LiBe⁶⁺ at a bond length of 0.6: bounding the mean distance from the nucleus of charge 4 from both sides by a moment bootstrap

An electron moves around two fixed nuclei on the z axis: A, of charge 4, at z = −0.3, and B, of charge 3, at z = 0.3. Its distances are a from A and b from B. E is the ground-state energy. In atomic units, without the constant Coulomb energy between A and B,
  H = −∇²/2 + V, with V = −4/a − 3/b.
Take it as known from a trial state that E ≤ −13.56812. The trial state's other means are not bounds, however. The task is to bound the mean distance from the nucleus of charge 4 in the exact state, without a basis set.

Use the prolate spheroidal coordinates λ = 5(a + b)/3 and μ = 5(a − b)/3, and let p = λ² − μ², so that λ ≥ 1, −1 ≤ μ ≤ 1 and V = 10μ/(3p) − 70λ/(3p). The lowest state is unique and has no nodes, so it is a function of λ and μ. With Δ = ∇²,
  |∇λ|² = 100(λ² − 1)/(9p), |∇μ|² = 100(1 − μ²)/(9p), ∇λ·∇μ = 0, Δλ = 200λ/(9p), Δμ = −200μ/(9p).
The quantity to bound is the mean of O = 3λ/10 + 3μ/10. In the trial state, which comes from a large variational calculation, this mean is about 0.405 (computed).

Let ψ be the lowest state, ⟨X⟩ the mean of X with weight |ψ|², and g = ∇ ln ψ. For any function f, ⟨f(H − E)⟩ = 0, which after integrating by parts reads
  ⟨f|g|²/2 + f(V − E) − Δf/4⟩ = 0.
For any vector field Y, integrating by parts gives
  ⟨Y·g + div Y/2⟩ = 0,
where div(h∇v) = ∇h·∇v + hΔv. Here Y and ∇f must stay bounded near the charges, have no jumps, and grow at most like a power, so that no boundary term is left. The bootstrap keeps a few of these identities, forgets that they come from a wave function, and allows any probability distribution of the configuration and of g that satisfies them. The bound is the most extreme mean of any allowed distribution. An identity that this distribution already satisfies can't improve it alone. One that it violates may not either, if other distributions tie with it. To prove a bound, add the identities with multipliers, so that f and Y become sums. Completing the square in g gives
  ⟨f(V − E) − Δf/4 + div Y/2 − |Y|²/(2f)⟩ ≤ 0, provided that f ≥ 0.
As f ≥ 0, this stays true with E raised to −13.56812. Call the function in these brackets U. Then if O + U ≥ C everywhere, ⟨O⟩ ≥ C, and if O − U ≤ C everywhere, ⟨O⟩ ≤ C. “Proved” means that this was verified rigorously for all configurations by Bernstein subdivision. Proved bounds are rounded outwards. Limits are for ε → 0⁺, and a vanishing probability can still add to a mean that is large there. The distributions are rounded, so they meet even the kept identities only to within about 3% of their terms.

Each round scans a list of 26 simple identities for single additions, taking each f with its matching Y. It also looks for groups, by adding all the identities up to some degree and, if they gain, dropping the least useful in turn. It sets aside additions that gain too little, are numerically doubtful, or would bring more than 6 new identities or 14 in all. Of the rest it keeps the one with the largest estimate of ln(old gap/new gap)/(n + 1), even if another has a better bound. Here n is the number of identities added, and the gap is to the trial state's mean of O. Any other additions shown are picked afterwards, and only if their bounds are worse and don't nearly tie. The tests on the distributions also come afterwards, and play no part in the choice.

First the lower bound. Start with (1) and (2):
  (1) f = 1: ⟨|g|²⟩/2 + 10⟨μ/p⟩/3 − 70⟨λ/p⟩/3 − E = 0.
  (2) Y = ∇λ: ⟨∇λ·g⟩ + 100⟨λ/p⟩/9 = 0.
With f = 0.0005 and Y = 0.002∇λ, ⟨O⟩ ≥ 0.03 is proved.
The allowed distribution with the smallest ⟨O⟩ is about this one (computed), which no wave function has:
  probability 1 at λ = 1.13, μ = −1 (on the axis, 0.039 from A), with g = −4∇λ

Round 1. Some of the candidate identities, tested on this distribution with E = −13.56812:
  (3) Y = ∇μ: ⟨∇μ·g⟩ − 100⟨μ/p⟩/9 = 0.
    Here the left side is 0 + 40.1 ≈ 40.1.
  (4) f = μ: ⟨μ|g|²⟩/2 + 50⟨μ/p⟩/9 − 70⟨λμ/p⟩/3 + 10⟨μ²/p⟩/3 − E⟨μ⟩ = 0.
    Here the left side is −88.9 − 20.1 + 95.2 + 12.0 − 13.6 ≈ −15.4.
  (5) Y = μ∇λ: ⟨μ∇λ·g⟩ + 100⟨λμ/p⟩/9 = 0.
    Here the left side is 44.4 − 45.3 ≈ −0.9.
  (6) Y = μ∇μ: ⟨μ∇μ·g⟩ + 50⟨1/p⟩/9 − 50⟨μ²/p⟩/3 = 0.
    Here the left side is 0 + 20.1 − 60.2 ≈ −40.1.
  (7) Y = λ∇μ: ⟨λ∇μ·g⟩ − 100⟨λμ/p⟩/9 = 0.
    Here the left side is 0 + 45.3 ≈ 45.3.
Adding identities to those kept so far would give (computed):
  (3): ⟨O⟩ ≥ 0.09
  (4) and (5): ⟨O⟩ ≥ 0.04
  (4), (5), (6) and (7): ⟨O⟩ ≥ 0.30
  (6): ⟨O⟩ ≥ 0.15
Keep (4), (5), (6) and (7). Leaving one of them out would give, for example (computed):
  (4), (5) and (6) alone: ⟨O⟩ ≥ 0.19
  (4), (5) and (7) alone: ⟨O⟩ ≥ 0.19
With f = 0.0718 − 0.057μ and Y = (0.114 − 0.07μ)∇λ + (0.037λ − 0.07μ)∇μ, ⟨O⟩ ≥ 0.297 is proved.
The allowed distribution with the smallest ⟨O⟩ is about this one (computed), which no wave function has:
  probability 0.644 at λ = 1.4, μ = −0.72 (0.20 from A), with g = −1.46∇λ − 0.906∇μ
  probability 0.27 at λ = 1.26, μ = 0.53 (0.22 from B), with g = −1.85∇λ − 0.23∇μ
  probability 0.072 at λ = 1.4, μ = −0.79 (0.18 from A), with g = −1.45∇λ − 0.917∇μ
  probability 0.014 at λ = 1.6, μ = 1 (on the axis, 0.18 from B), with g = −2.97∇λ + 0.73∇μ

Round 2. Some of the candidate identities, tested on this distribution with E = −13.56812:
  (8) f = λ: ⟨λ|g|²⟩/2 − 50⟨λ/p⟩/9 − 70⟨λ²/p⟩/3 + 10⟨λμ/p⟩/3 − E⟨λ⟩ = 0.
    Here the left side is 13.5 − 5.4 − 31.1 − 1.2 + 18.5 ≈ −5.7.
  (9) Y = λ∇λ: ⟨λ∇λ·g⟩ + 50⟨λ²/p⟩/3 − 50⟨1/p⟩/9 = 0.
    Here the left side is −14.8 + 22.2 − 4.0 ≈ 3.4.
  (3) as above.
    Here the left side is −2.75 + 2.73 ≈ −0.02.
Adding identities to those kept so far would give (computed):
  (8) and (9): ⟨O⟩ ≥ 0.333
  (3): ⟨O⟩ ≥ 0.303
Keep (8) and (9). Leaving one of them out would give, for example (computed):
  (8) alone: no gain (meaning under about 1% of what is left to gain)
With f = 0.0886 + 0.0111λ − 0.059μ and Y = (0.126 + 0.03λ − 0.073μ)∇λ + (0.046λ − 0.09μ)∇μ, ⟨O⟩ ≥ 0.33 is proved.
The allowed distribution with the smallest ⟨O⟩ is about this one (computed), which no wave function has:
  probability 0.76 at λ = 1.41, μ = −0.71 (0.21 from A), with g = −1.51∇λ − 0.881∇μ
  probability 0.15 at λ = 1.05, μ = 0.61 (0.13 from B), with g = −1.76∇λ + 0.1∇μ
  probability 0.09 at λ = 1.97, μ = 1 (on the axis, 0.29 from B), with g = −2.18∇λ − 0.012∇μ
  probability 0.057ε at λ = 1/ε + 1, μ = 1 (far away, on the axis, on the side of B), with g = −2.7∇λ − 4.14∇μ

Round 3. Some of the candidate identities, tested on this distribution with E = −13.56812:
  (3) as above.
    Here the left side is −2.34 + 2.30 ≈ −0.04.
  (10) Y = λμ∇λ: ⟨λμ∇λ·g⟩ + 50⟨λ²μ/p⟩/3 − 50⟨μ/p⟩/9 = 0.
    Here the left side is 2.23 − 7.73 + 1.15 ≈ −4.35.
  (11) f = λμ: ⟨λμ|g|²⟩/2 + 10⟨λμ²/p⟩/3 − 70⟨λ²μ/p⟩/3 − E⟨λμ⟩ = 0.
    Here the left side is −0.3 + 1.7 + 10.8 − 5.8 ≈ 6.4.
  (12) f = λ²: ⟨λ²|g|²⟩/2 + 50⟨1/p⟩/9 − 50⟨λ²/p⟩/3 − 70⟨λ³/p⟩/3 + 10⟨λ²μ/p⟩/3 − E⟨λ²⟩ = 0.
    Here the left side tends to +∞.
  (13) Y = λ²∇λ: ⟨λ²∇λ·g⟩ + 200⟨λ³/p⟩/9 − 100⟨λ/p⟩/9 = 0.
    Here the left side tends to −∞.
  (14) Y = μ²∇μ: ⟨μ²∇μ·g⟩ + 100⟨μ/p⟩/9 − 200⟨μ³/p⟩/9 = 0.
    Here the left side is −1.20 − 2.30 + 2.34 ≈ −1.16.
Adding identities to those kept so far would give (computed):
  (10) and (11): ⟨O⟩ ≥ 0.342
  (12) and (13): ⟨O⟩ ≥ 0.350
  (3): ⟨O⟩ ≥ 0.340
  (14): ⟨O⟩ ≥ 0.343
  (3), (10) and (12): ⟨O⟩ ≥ 0.375
Keep (3), (10) and (12). Leaving one of them out would give, for example (computed):
  (3) and (10) alone: ⟨O⟩ ≥ 0.340
  (3) and (12) alone: ⟨O⟩ ≥ 0.349
With f = 0.1624 − 0.038λ − 0.0658μ + 0.004λ² and Y = (0.192 − 0.014λ − 0.062μ − 0.01λμ)∇λ + (0.06 + 0.004λ − 0.105μ)∇μ, ⟨O⟩ ≥ 0.374 is proved.
The allowed distribution with the smallest ⟨O⟩ is about this one (computed), which no wave function has:
  probability 0.379 at λ = 1.21, μ = −0.72 (0.15 from A), with g = −1.35∇λ − 0.828∇μ
  probability 0.32 at λ = 2.17, μ = −0.69 (0.44 from A), with g = −1.52∇λ − 0.979∇μ
  probability 0.28 at λ = 1.27, μ = 0.61 (0.20 from B), with g = −1.6∇λ − 0.013∇μ
  probability 0.021 at λ = 2.5, μ = 1 (on the axis, 0.45 from B), with g = −2.63∇λ + 1.32∇μ

Round 4. Some of the candidate identities, tested on this distribution with E = −13.56812:
  (15) f = μ²: ⟨μ²|g|²⟩/2 − 50⟨1/p⟩/9 + 50⟨μ²/p⟩/3 − 70⟨λμ²/p⟩/3 + 10⟨μ³/p⟩/3 − E⟨μ²⟩ = 0.
    Here the left side is 4.7 − 3.9 + 5.5 − 10.4 − 0.4 + 6.4 ≈ 1.9.
  (11) as above.
    Here the left side is −4.44 + 1.49 + 9.83 − 7.33 ≈ −0.45.
  (16) Y = μ²∇λ: ⟨μ²∇λ·g⟩ + 100⟨λμ²/p⟩/9 = 0.
    Here the left side is −5.23 + 4.96 ≈ −0.27.
  (17) Y = λ²∇μ: ⟨λ²∇μ·g⟩ − 100⟨λ²μ/p⟩/9 = 0.
    Here the left side is −4.66 + 4.68 ≈ 0.02.
Adding identities to those kept so far would give (computed):
  (11), (15) and (16): ⟨O⟩ ≥ 0.3857
  (17): ⟨O⟩ ≥ 0.3757
Keep (11), (15) and (16). Leaving one of them out would give, for example (computed):
  (11) and (15) alone: ⟨O⟩ ≥ 0.3809
  (15) and (16) alone: ⟨O⟩ ≥ 0.3834
With f = 0.22203 − 0.0436λ − 0.0569μ + 0.0044λ² − 0.01λμ + 0.014μ² and Y = (0.2649 − 0.014λ − 0.057μ − 0.021λμ + 0.02μ²)∇λ + (0.09 + 0.00005λ − 0.135μ)∇μ, ⟨O⟩ ≥ 0.385 is proved.

Now the upper bound. Start with (1) and (2).
No bound is found with these alone, so the search first adds (6) and (8).
With f = 0.11 + 0.023λ and Y = 0.2∇λ − 0.14μ∇μ, ⟨O⟩ ≤ 0.64 is proved.
The allowed distribution with the largest ⟨O⟩ is about this one (computed), which no wave function has:
  probability 0.85 at λ = 1.77, μ = 0.62 (0.35 from B), with g = −1.33∇λ + 0.576∇μ
  probability 0.15 at λ = 1.03, μ = −0.77 (0.078 from A), with g = −1.5∇λ − 0.806∇μ
  probability 0.043ε at λ = 1/ε + 1, μ = 1 (far away, on the axis, on the side of B), with g = 0

Round 1. Some of the candidate identities, tested on this distribution with E = −13.56812:
  (4) as above.
    Here the left side is 3.69 − 0.31 − 1.99 + 1.03 + 5.58 ≈ 8.00.
  (9) as above.
    Here the left side is −17.6 + 21.8 − 3.5 ≈ 0.7.
  (3) as above.
    Here the left side is 0.050 + 0.612 ≈ 0.662.
Adding identities to those kept so far would give (computed):
  (4) and (9): ⟨O⟩ ≤ 0.482
  (3): ⟨O⟩ ≤ 0.625
Keep (4) and (9). Leaving one of them out would give, for example (computed):
  (9) alone: ⟨O⟩ ≤ 0.597
  (4) alone: ⟨O⟩ ≤ 0.548
With f = 0.046 + 0.045λ + 0.0145μ and Y = (0.088 + 0.05λ)∇λ − 0.09μ∇μ, ⟨O⟩ ≤ 0.484 is proved.
The allowed distribution with the largest ⟨O⟩ is about this one (computed), which no wave function has:
  probability 0.4 at λ = 1.35, μ = −0.73 (0.19 from A), with g = −1.62∇λ − 0.683∇μ
  probability 0.38 at λ = 1.29, μ = 0.59 (0.21 from B), with g = −1.35∇λ + 0.472∇μ
  probability 0.077 at λ = 1.36, μ = 0.62 (0.22 from B), with g = −1.34∇λ + 0.48∇μ
  probability 0.075 at λ = 2.2, μ = −1 (on the axis, 0.36 from A), with g = −1.52∇λ − 0.69∇μ
  probability 0.068 at λ = 2.7, μ = 1 (on the axis, 0.51 from B), with g = −1.23∇λ + 0.495∇μ
  probability 0.16ε at λ = 1/ε + 1, μ = 1 (far away, on the axis, on the side of B), with g = −1.11∇λ

Round 2. Some of the candidate identities, tested on this distribution with E = −13.56812:
  (5) as above.
    Here the left side is 1.58 − 0.62 ≈ 0.96.
  (16) as above.
    Here the left side is −5.90 + 5.03 ≈ −0.87.
  (3) as above.
    Here the left side is 0.060 + 0.358 ≈ 0.418.
  (15) as above.
    Here the left side is 4.7 − 3.8 + 5.3 − 10.6 − 0.2 + 7.0 ≈ 2.4.
  (14) as above.
    Here the left side is −0.18 − 0.36 + 1.28 ≈ 0.74.
  (17) as above.
    Here the left side is −0.042 + 0.940 ≈ 0.898.
Adding identities to those kept so far would give (computed):
  (5): ⟨O⟩ ≤ 0.476
  (16): ⟨O⟩ ≤ 0.478
  (3): ⟨O⟩ ≤ 0.481
  (3), (5), (14), (15) and (16): ⟨O⟩ ≤ 0.433
  (17): no gain
Keep (3), (5), (14), (15) and (16). Leaving one of them out would give, for example (computed):
  (3), (5), (14) and (15) alone: ⟨O⟩ ≤ 0.437
  (3), (5), (15) and (16) alone: ⟨O⟩ ≤ 0.445
With f = 0.051 + 0.045λ + 0.06μ + 0.017μ² and Y = (0.097 + 0.05λ + 0.062μ + 0.012μ²)∇λ + (0.026 − 0.073μ − 0.03μ²)∇μ, ⟨O⟩ ≤ 0.435 is proved.
The allowed distribution with the largest ⟨O⟩ is about this one (computed), which no wave function has:
  probability 0.44 at λ = 1.77, μ = −0.25 (0.46 from A), with g = −1.46∇λ − 0.36∇μ
  probability 0.23 at λ = 1.41, μ = 0.73 (0.20 from B), with g = −1.31∇λ + 0.26∇μ
  probability 0.17 at λ = 1, μ = −0.54 (between A and B, 0.14 from A), with g = −1.71∇λ − 0.827∇μ
  probability 0.16 at λ = 1.5, μ = −1 (on the axis, 0.15 from A), with g = −1.62∇λ − 0.914∇μ
  probability 0.12ε at λ = 1/ε + 1, μ = 0 (far away, in the midplane), with g = −1.11∇λ

Round 3. Some of the candidate identities, tested on this distribution with E = −13.56812:
  (10) as above.
    Here the left side is 4.17 − 5.01 + 0.99 ≈ 0.15.
  (11) as above.
    Here the left side is −3.93 + 1.32 + 7.01 − 3.93 ≈ 0.47.
  (7) as above.
    Here the left side is −2.21 + 2.47 ≈ 0.26.
  (12) as above.
    Here the left side tends to +∞.
  (13) as above.
    Here the left side tends to −∞.
  (17) as above.
    Here the left side is −2.82 + 3.34 ≈ 0.52.
Adding identities to those kept so far would give (computed):
  (7): ⟨O⟩ ≤ 0.4324
  (12) and (13): ⟨O⟩ ≤ 0.4282
  (10) and (11): ⟨O⟩ ≤ 0.4240
  (17): ⟨O⟩ ≤ 0.4327
Keep (10) and (11). Leaving one of them out would give, for example (computed):
  (10) alone: no gain
  (11) alone: no gain
With f = 0.0247 + 0.05161λ + 0.042μ + 0.0195λμ + 0.011μ² and Y = (0.0617 + 0.06λ + 0.044μ + 0.032λμ + 0.007μ²)∇λ + (0.025 − 0.0586μ − 0.036μ²)∇μ, ⟨O⟩ ≤ 0.4249 is proved.

Round 4. Some of the candidate identities:
  (18) Y = λμ∇μ: ⟨λμ∇μ·g⟩ + 50⟨λ/p⟩/9 − 50⟨λμ²/p⟩/3 = 0.
Adding identities to those kept so far would give (computed):
  (12): ⟨O⟩ ≤ 0.4206
  (7): no gain
  (18): ⟨O⟩ ≤ 0.4232
Keep (12). With f = 0.0671 + 0.0407λ + 0.0464μ + 0.0006λ² + 0.0176λμ + 0.014μ² and Y = (0.1089 + 0.05λ + 0.047μ + 0.03λμ + 0.015μ²)∇λ + (0.038 − 0.0772μ − 0.04μ²)∇μ, ⟨O⟩ ≤ 0.4212 is proved.

Together, 0.385 ≤ ⟨O⟩ ≤ 0.4212.